Cutting planes from counting electrons and coupling spins: 6 electrons in 6 orbitals of spiropentane with its C3–C5 bond stretched to 2.30 Å

Spiropentane (C₅H₈, SMILES C1CC12CC2, with its heavy atoms numbered from the left), with its C3–C5 bond stretched from 1.48 to 2.30 Å. Bond lengths in Å: C2–C3 1.47; C3–C4, C4–C5 1.50. We keep 6 electrons in 6 localized RHF/6-31G orbitals, and freeze the other 32. Filled in the mean field: 1 = σ(C2–C3), 2 = σ(C3–C4–C5), 3 = p(C3) + sp(C5). Empty: 4 = σ*(C3–C5), 5 = σ*(C4–C5), 6 = σ*(C2–C3).

H = Σ h_pq E_pq + ½ Σ (pq|rs)(E_pq E_rs − δ_qr E_ps), where E_pq = a_p†a_q + b_p†b_q, and a and b annihilate up and down electrons. Our bounds are for this finite model, defined by these rounded integrals, with h_pq = h_qp, (pq|rs) = (qp|rs) = (rs|pq) and all others zero. Repulsion integrals under 8 were replaced by their mean field. All energies are in millihartree.
h11 = −2441, h22 = −2712, h33 = −2075, h44 = −1938, h55 = −1708, h66 = −1520, h12 = −28, h13 = 22, h14 = −50, h16 = 191, h23 = −122, h24 = 47, h25 = 11, h34 = 88, h35 = 58, h45 = −87, h46 = 29, h56 = −3
(11|11) = 668, (11|22) = 275, (11|33) = 255, (11|44) = 400, (11|55) = 230, (11|66) = 620, (22|22) = 610, (22|33) = 425, (22|44) = 404, (22|55) = 583, (22|66) = 275, (33|33) = 434, (33|44) = 371, (33|55) = 440, (33|66) = 254, (44|44) = 476, (44|55) = 375, (44|66) = 407, (55|55) = 621, (55|66) = 231, (66|66) = 623
(13|13) = 8, (14|14) = 22, (16|16) = 152, (23|23) = 61, (24|24) = 56, (25|25) = 127, (34|34) = 110, (35|35) = 30, (45|45) = 23, (46|46) = 23
(11|16) = −11, (11|23) = −50, (11|24) = 63, (11|25) = 17, (11|34) = −109, (22|14) = 17, (22|16) = −50, (22|23) = 62, (22|24) = −74, (22|25) = 19, (22|34) = 13, (22|35) = −12, (22|45) = −16, (22|46) = −8, (33|14) = 9, (33|16) = −40, (33|23) = 51, (33|24) = −23, (33|25) = −40, (33|34) = 62, (33|35) = −34, (44|14) = 10, (44|16) = −93, (44|23) = −25, (44|24) = 33, (44|25) = −8, (44|34) = −57, (44|35) = −8, (55|14) = 13, (55|16) = −36, (55|23) = 81, (55|24) = −89, (55|34) = 57, (55|35) = −17, (55|45) = −12, (66|23) = −50, (66|24) = 65, (66|25) = 19, (66|34) = −112, (66|45) = −8
(12|14) = 9, (12|46) = −9, (13|14) = −12, (13|46) = 12, (14|36) = 10, (14|46) = −21, (16|23) = 14, (16|24) = −23, (16|25) = −10, (16|34) = 37, (23|24) = −31, (23|34) = 44, (23|35) = −16, (23|45) = −13, (24|34) = −47, (25|34) = −48, (25|35) = 36, (25|45) = −42, (26|46) = 8, (34|35) = −20, (34|45) = 10, (36|46) = −11

How far can a lower bound on the energy E of the lowest singlet be raised by linear inequalities that can be derived by hand, with no new matrix conditions? The variational 2-RDM (two-electron reduced density matrix) lower bound, or bootstrap, is a semidefinite program. Its unknowns are the one- and two-body moments (expectation values), and it minimizes ⟨H⟩ under conditions that the true state meets. The moments that it finds, the minimizer, need not be those of any state. They can be taken real, and averaged over spin rotations. We start with the sum rules ⟨N⟩ = 6, ⟨E_pq N⟩ = 6⟨E_pq⟩ and ⟨S²⟩ = 0, and with ⟨O†O⟩ ≥ 0 for every O that removes two electrons (the P condition), adds two (Q) or moves one (G). At each step we try several further conditions, and keep the cheapest that gains at least nine tenths as much as the best.

For orbital 1, say, α1 = a1†a1, β1 = b1†b1, α1′ = 1 − α1, n1 = E11, m1 = 2 − n1, S1 is its spin, and z1, s1 and d1 project on zero, single and double occupation. A configuration lists the number of electrons in each orbital. The upper bound comes from a trial state, here the lowest singlet eigenvector, at −9121.674. Its main configurations, with their weights rounded down, are 222000 93.7%, 220200 2.7%, 211200 1.0%, 022002 0.62%, 221100 0.52%, 202020 0.35%. Numbers are computed in floating point unless they are called proved. Proved bounds are rounded outwards. Unproved energies and gains can be off by 1 in their last digit, as we round them so that they add up. Working uses the printed numbers, an expectation value given without working uses the unrounded moments, and a 0 may be a small number rounded.

Step 1. P, Q and G give −9125.425, which leaves a gap of 3.751. We show a few of the moments, rounded, in units of 10⁻⁴. We mostly pick ones that differ a lot from the trial state's, or that a test below depends on.
moment | meaning | trial state | minimizer
z1 | σ(C2–C3) empty | 68 | 87
m1m3 | holes in σ(C2–C3) times holes in orbital 3 | 32 | 169
m1n4 | holes in σ(C2–C3) times electrons in σ*(C3–C5) | 46 | 177
m1n6 | holes in σ(C2–C3) times electrons in σ*(C2–C3) | 292 | 354
n4n5 | electrons in σ*(C3–C5) times electrons in σ*(C4–C5) | 51 | 191
S1·S4 | spin correlation of σ(C2–C3) and σ*(C3–C5) | 5 | 13
E52² | a pair from σ(C3–C4–C5) to σ*(C4–C5) | −1225 | −1382
Against the trial state, the minimizer changes the terms of H that move no electrons by +3.34. Among the others, it saves most on moving a pair from σ(C3–C4–C5) to σ*(C4–C5) (−2.00), then a pair from σ(C2–C3) to σ*(C2–C3) (−1.70), then a pair from σ(C3–C4–C5) to σ*(C3–C5) (−0.88).
With K = n4 + n5 + n6 electrons excited, ⟨K(K − 1)⟩/⟨K⟩ would be 1 for double excitations alone. It is 1.01 in the trial state and 1.49 in the minimizer, whose excitations come in larger bunches.

To find the numbered tests, we scan thousands of simple inequalities at the minimizer, and pick a few that it breaks, favouring short ones with a large estimated gain.

(1) X = β4 + β6 − α1′ takes integer values, so X(X − 1) ≥ 0.
⟨½X(X − 1)⟩ = ⟨α1′ − α1′β4 − α1′β6 + β4β6⟩ = 94 − 49 − 86 + 21 = −20, which is impossible. The trial state gives 4.6. Mixing in 20/24.6 ≈ 81% of the trial state would repair it, so alone it can close at most that much of the gap.

(2) The spin of σ*(C3–C5) can couple to σ(C2–C3) only while that holds one electron, and S1·S4 is −¾ in a singlet and ¼ in a triplet. So S1·S4 ≤ ¼ s1.
⟨¼ s1 − S1·S4⟩ = ¼(15) − 13 = −9.25, which is impossible. The trial state gives 1.6. So alone it can close at most 9.25/10.85 ≈ 85% of the gap.

(3) The spin of σ(C2–C3) can't pair fully with orbital 3 and σ*(C2–C3) at once. They have spin j ≤ 1, and its product with a spin ½ is at least −(j + 1)/2. So S1·(S3 + S6) ≥ −s1.
⟨s1 + S1·S3 + S1·S6⟩ = 15 + (−17) + (−8) = −10, which is impossible. The trial state gives 2.7. So alone it can close at most 10/12.7 ≈ 79% of the gap.

A condition's cost is its number of Lagrange multipliers: one for an equation or inequality, and r(r + 1)/2 for each spin block with r rows, which makes 2034 for P, Q and G. Its gain is the rise in the bound when we add it and solve again.
condition | cost | gain
(1) alone | 1 | 0.306
(2) alone | 1 | 0.103
(3) alone | 1 | 0.056
(1), (2) and (3) | 3 | 0.310
(2) for every choice of orbitals | 30 | 0.103
(1) for every choice of orbitals | 60 | 0.319
(3) for every choice of orbitals | 60 | 0.066
We keep (1) alone, and the gap falls to 3.445.

Step 2. The unit is now 10⁻⁵.
moment | meaning | trial state | minimizer
d6 | σ*(C2–C3) doubly occupied | 670 | 799
m1m3 | holes in σ(C2–C3) times holes in orbital 3 | 325 | 1303
m1n6 | holes in σ(C2–C3) times electrons in σ*(C2–C3) | 2922 | 3450
n4n5 | electrons in σ*(C3–C5) times electrons in σ*(C4–C5) | 509 | 1683
E52² | a pair from σ(C3–C4–C5) to σ*(C4–C5) | −12245 | −13724
⟨K(K − 1)⟩/⟨K⟩ is 1.43, against 1.01 in the trial state.

(4) X = β3′ + α6 − α1′ takes integer values, so X(X − 1) ≥ 0.
⟨½X(X − 1)⟩ = ⟨α1′ − α1′β3′ − α1′α6 + β3′α6⟩ = 928 − 355 − 900 + 283 = −44, which is impossible. The trial state gives 18.2. So alone it can close at most 44/62.2 ≈ 71% of the gap.

(5) X = m1 − n6, or 2 less the electrons in σ(C2–C3) and σ*(C2–C3), takes integer values, so X² ≥ X.
⟨X⟩ = ⟨m1 − n6⟩ = 1856 − 1803 = 53
⟨X²⟩ = ⟨m1 + n6 + 2 z1 + 2 d6 − 2 m1n6⟩ = 1856 + 1803 + 2(838) + 2(799) − 2(3450) = 33
⟨½X(X − 1)⟩ = ½(33) − ½(53) = −10, which is impossible. The trial state gives 16.9. So alone it can close at most 10/26.9 ≈ 37% of the gap.

condition | cost | gain
(4) alone | 1 | 0.043
(5) alone | 1 | 0.008
(2) alone | 1 | 0.004
(4) and (5) | 2 | 0.043
(5) for every choice of orbitals | 15 | 0.008
(2) for every choice of orbitals | 30 | 0.004
(4) for every choice of orbitals | 60 | 0.043
The last addition has cut the gain of (2) from 0.103 to 0.004. We keep (4) alone, and the gap falls to 3.402.

Step 3.
moment | meaning | trial state | minimizer
m1n4 | holes in σ(C2–C3) times electrons in σ*(C3–C5) | 461 | 1288
m1n6 | holes in σ(C2–C3) times electrons in σ*(C2–C3) | 2922 | 3455
n4n5 | electrons in σ*(C3–C5) times electrons in σ*(C4–C5) | 509 | 1653
n5n6 | electrons in σ*(C4–C5) times electrons in σ*(C2–C3) | 30 | 773
E52² | a pair from σ(C3–C4–C5) to σ*(C4–C5) | −12245 | −13654
⟨K(K − 1)⟩/⟨K⟩ is 1.44, against 1.01 in the trial state.

(6) X = α4 + α6 − α1′ takes integer values, so X(X − 1) ≥ 0.
⟨½X(X − 1)⟩ = ⟨α1′ − α1′α4 − α1′α6 + α4α6⟩ = 926 − 298 − 897 + 250 = −19, which is impossible. The trial state gives 0.6.

condition | cost | gain
(6) alone | 1 | 0.013
(5) alone | 1 | 0.000
(5) for every choice of orbitals | 15 | 0.000
(6) for every choice of orbitals | 20 | 0.048
We keep (6) for every choice of orbitals, and the gap falls to 3.354.

Step 4. The unit is now 10⁻⁴.
moment | meaning | trial state | minimizer
d6 | σ*(C2–C3) doubly occupied | 67 | 82
z1 | σ(C2–C3) empty | 68 | 84
m1m3 | holes in σ(C2–C3) times holes in orbital 3 | 32 | 120
n4n5 | electrons in σ*(C3–C5) times electrons in σ*(C4–C5) | 51 | 175
E52² | a pair from σ(C3–C4–C5) to σ*(C4–C5) | −1225 | −1356
Against the trial state, the minimizer changes the terms of H that move no electrons by +4.10. Among the others, it saves most on moving a pair from σ(C3–C4–C5) to σ*(C4–C5) (−1.67), then a pair from σ(C2–C3) to σ*(C2–C3) (−1.51), then a pair from σ(C3–C4–C5) to σ*(C3–C5) (−0.88).
⟨K(K − 1)⟩/⟨K⟩ is 1.43, against 1.01 in the trial state.

(7) The spin of orbital 3 can couple to σ*(C2–C3) only while that holds one electron. So S3·S6 ≤ ¼ s6.
⟨¼ s6 − S3·S6⟩ = ¼(15) − 8 = −4.25, which is impossible. The trial state gives 1.8. So alone it can close at most 4.25/6.05 ≈ 70% of the gap.

(8) W = S1·S3 − 3 S1·S4 vanishes unless σ(C2–C3) has an unpaired electron. If only orbital 3 has one too, W ≥ −¾, and if only 4 has, W ≥ −¾. If both have, W is −½ in the quartet and ½ ± ½√13 in the doublets. So, rounding down, W ≥ −(11/8) s1.
⟨(11/8) s1 + S1·S3 − 3 S1·S4⟩ = (11/8)(15) + (−12) − 3(9) ≈ −18.4, which is impossible. The trial state gives 9.5. So alone it can close at most 18.4/27.9 ≈ 66% of the gap.

(9) The spin of σ*(C2–C3) can't pair fully with σ(C2–C3) and σ*(C3–C5) at once. They have spin j ≤ 1. So S6·(S1 + S4) ≥ −s6.
⟨s6 + S1·S6 + S4·S6⟩ = 15 + (−9) + (−11) = −5, which is impossible. The trial state gives 1.2. So alone it can close at most 5/6.2 ≈ 81% of the gap.

condition | cost | gain
(7) alone | 1 | 0.008
(8) alone | 1 | 0.052
(9) alone | 1 | 0.030
(5) alone | 1 | 0.001
(7), (8) and (9) | 3 | 0.061
(5) for every choice of orbitals | 15 | 0.001
(7) for every choice of orbitals | 30 | 0.069
(9) for every choice of orbitals | 60 | 0.047
(8) for every choice of orbitals | 120 | 0.056
We keep (7) for every choice of orbitals, and the gap falls to 3.285.

One more scan finds no promising inequality that differs much from the earlier tests, so we stop.

Erdahl's T1 condition is ⟨O†O + OO†⟩ ≥ 0 for any sum O of products of three annihilators. The three-body terms cancel. T2 is like T1, but for products of a creator followed by two annihilators. T2′ extends T2 by letting each of its two squares add its own single annihilators, on any of the same orbitals, to O.
These four additions cost 52, and close 12% of the gap. Leaving out each addition in turn would lose 0.000, 0.015, 0.107 and 0.069. So (1) could now be dropped. For comparison, P, Q and G would leave 0.568 with all of T1 at a cost of 2695, or 0.048 with all of T2′ at a cost of 30201. On top of all of T2′, our inequalities would add next to nothing.

For the conditions that we kept, the Lagrange multipliers write H as a constant plus terms with nonnegative expectation values (a sum-of-squares certificate, too long to print). Rounding them and the trial state, checking in exact arithmetic and rounding the result outwards proves −9124.960 ≤ E ≤ −9121.673.
Evaluating the certificate in the trial state shows where the remaining gap is, rounded so as to add up: 0.422 in P, 0.493 in Q, 2.302 in G, 0.028 in (4), 0.006 in (6) for every choice of orbitals and 0.034 in (7) for every choice of orbitals. The other condition has under 0.001.